Effective mass along ∇x from the ground state's density, in a simple cubic lattice with space group Pm3̄m

In the infinite continuum, H = −∇² + (∇²√ρ)/√ρ has ground state √ρ, where

ρ = 1 + 0.08 C₁ + 0.04 C₂ − 0.5 C₃
C₁ = cos x + cos y + cos z
C₂ = cos(x + y) + cos(x − y) + cyclic
C₃ = cos x cos y cos z

For small k along ∇x the lowest band is φ|k|². Bound φ = m/m*, which is also a mean-field condensate's superfluid fraction at this density. “+ cyclic” adds the two images, under x → y → z → x, of all the terms before it in its sum.

Bounds are rounded outwards (lower ones down, upper ones up). Percentages come from the printed numbers.

For periodic u, the state √ρ exp(iκ(x + u)) has energy κ²J, where J = ⟨ρ|∇(x + u)|²⟩ is a mean over the cell. The best u is exact to order κ², so φ = min J. Subdividing the cell proves 0.33 ≤ ρ ≤ 1.51, so φ ≥ 0.33. By Cauchy–Schwarz, any conserved current also gives a lower bound. A uniform one gives φ ≥ 1/⟨1/ρ⟩ ≥ 0.94, and straight streamlines (Leggett) the mean of each line's harmonic mean, φ ≥ 0.95. At fixed x, ρ averages to 1 + 0.08 cos x, so the best u(x) gives the harmonic mean of that, φ ≤ 0.997.

Any u has a residual r = ∇·ρ∇(x + u), and correcting it would lower J by exactly ⟨r (−∇·ρ∇)⁻¹ r⟩. Replacing ρ there by its extremes puts the minimum between J − R/0.33 and J − R/1.51, where R = ⟨r (−∇²)⁻¹ r⟩. These twelve waves are needed, with −∇²f = tf:

wave | t | mean square
f₁ = sin x | 1 | 1/2
f₂ = sin x cos y + sin x cos z | 2 | 1/2
f₃ = sin x cos y cos z | 3 | 1/8
f₄ = sin 2x | 4 | 1/2
f₅ = sin 2x cos y + sin 2x cos z | 5 | 1/2
f₆ = sin x cos 2y + sin x cos 2z | 5 | 1/2
f₇ = sin 2x cos y cos z | 6 | 1/8
f₈ = sin x cos 2y cos z + sin x cos y cos 2z | 6 | 1/4
f₉ = sin 2x cos 2y + sin 2x cos 2z | 8 | 1/2
f₁₀ = sin 2x cos 2y cos z + sin 2x cos y cos 2z | 9 | 1/4
f₁₁ = sin x cos 2y cos 2z | 9 | 1/8
f₁₂ = sin 2x cos 2y cos 2z | 12 | 1/8

∇x·∇C₁ = −f₁, ∇x·∇C₂ = −2 f₂ and ∇x·∇C₃ = −f₃. So u = 0 has r = −0.08 f₁ − 0.08 f₂ + 0.5 f₃ and R = 0.08²×(1/2)/1 + 0.08²×(1/2)/2 + 0.5²×(1/8)/3 ≈ 0.01522, giving 0.953 ≤ φ ≤ 0.990. Next vary u in f₁, f₂ and f₃.

−∇·(C₁∇f₁) = f₂ + f₄
−∇·(C₂∇f₁) = 2 f₃ + 2 f₅
−∇·(C₃∇f₁) = f₇
−∇·(C₁∇f₂) = f₁ + 4 f₃ + (3/2) f₅ + (3/2) f₆
−∇·(C₂∇f₂) = f₂ + 2 f₄ + 6 f₇ + 3 f₈ + 2 f₉
−∇·(C₃∇f₂) = (1/2) f₅ + f₁₀
−∇·(C₁∇f₃) = f₂ + 2 f₇ + 2 f₈
−∇·(C₂∇f₃) = (1/2) f₁ + (3/2) f₅ + (3/2) f₆ + (5/2) f₁₀ + (5/2) f₁₁
−∇·(C₃∇f₃) = (1/4) f₄ + (1/2) f₉ + (3/4) f₁₂

With coefficients c₁, c₂ and c₃, J = 1 + 0.08 c₁ + 0.08 c₂ − 0.125 c₃ + 0.5 c₁² + 0.08 c₁c₂ + 0.02 c₁c₃ + 1.02 c₂² + 0.08 c₂c₃ + 0.375 c₃². Near its minimum, u = −0.08 f₁ − 0.04 f₂ + 0.17 f₃ has J ≈ 0.98426 and
r = −0.0002 f₁ − 0.0056 f₂ + 0.0092 f₃ + 0.03085 f₄ − 0.009 f₅ − 0.0054 f₆ − 0.0576 f₇ − 0.0224 f₈ + 0.0457 f₉ − 0.037 f₁₀ − 0.017 f₁₁ + 0.06375 f₁₂.
Then R ≈ 0.000446 (its largest parts being 29% from f₉, 27% from f₄ and 15% from f₇), so 0.9829 ≤ φ ≤ 0.9840. The best u has the symmetry of ∇x·∇ρ, and all such waves up to a cutoff give:

symmetrized waves in u | J ≤ | φ ≥ | φ ≤ | width/(1 − φ) | time
3 with t ≤ 3 | 0.9843 | 0.9828 | 0.9840 | 7.4% | 5 ms
8 with t ≤ 6 | 0.98401 | 0.98324 | 0.98385 | 3.7% | 0.8 ms
19 with t ≤ 13 | 0.983717 | 0.983686 | 0.983710 | 0.15% | 0.9 ms
44 with t ≤ 25 | 0.9837043 | 0.9837014 | 0.9837037 | 0.014% | 2 ms
98 with t ≤ 44 | 0.98370307 | 0.98370300 | 0.98370305 | 0.00031% | 3 ms

So 1.01656694 ≤ m*/m ≤ 1.01656700. Second order in ρ − 1 gives 1 − 0.01522, which is provably too high, by about 6.6% of 1 − φ.

Changing the modulation gives:

ρ | second order | certified φ
1 + 0.04 C₁ + 0.02 C₂ − 0.25 C₃ | 0.9962 | [0.9961, 0.9962]
1 − 0.04 C₁ − 0.02 C₂ + 0.25 C₃ | 0.9962 | [0.9962, 0.9963]
1 + 0.04 C₂ − 0.5 C₃ | 0.9880 | [0.9876, 0.9877]
1 + 0.08 C₁ − 0.5 C₃ | 0.9864 | [0.9859, 0.9860]
1 + 0.08 C₁ + 0.04 C₂ | 0.9952 | [0.9954, 0.9955]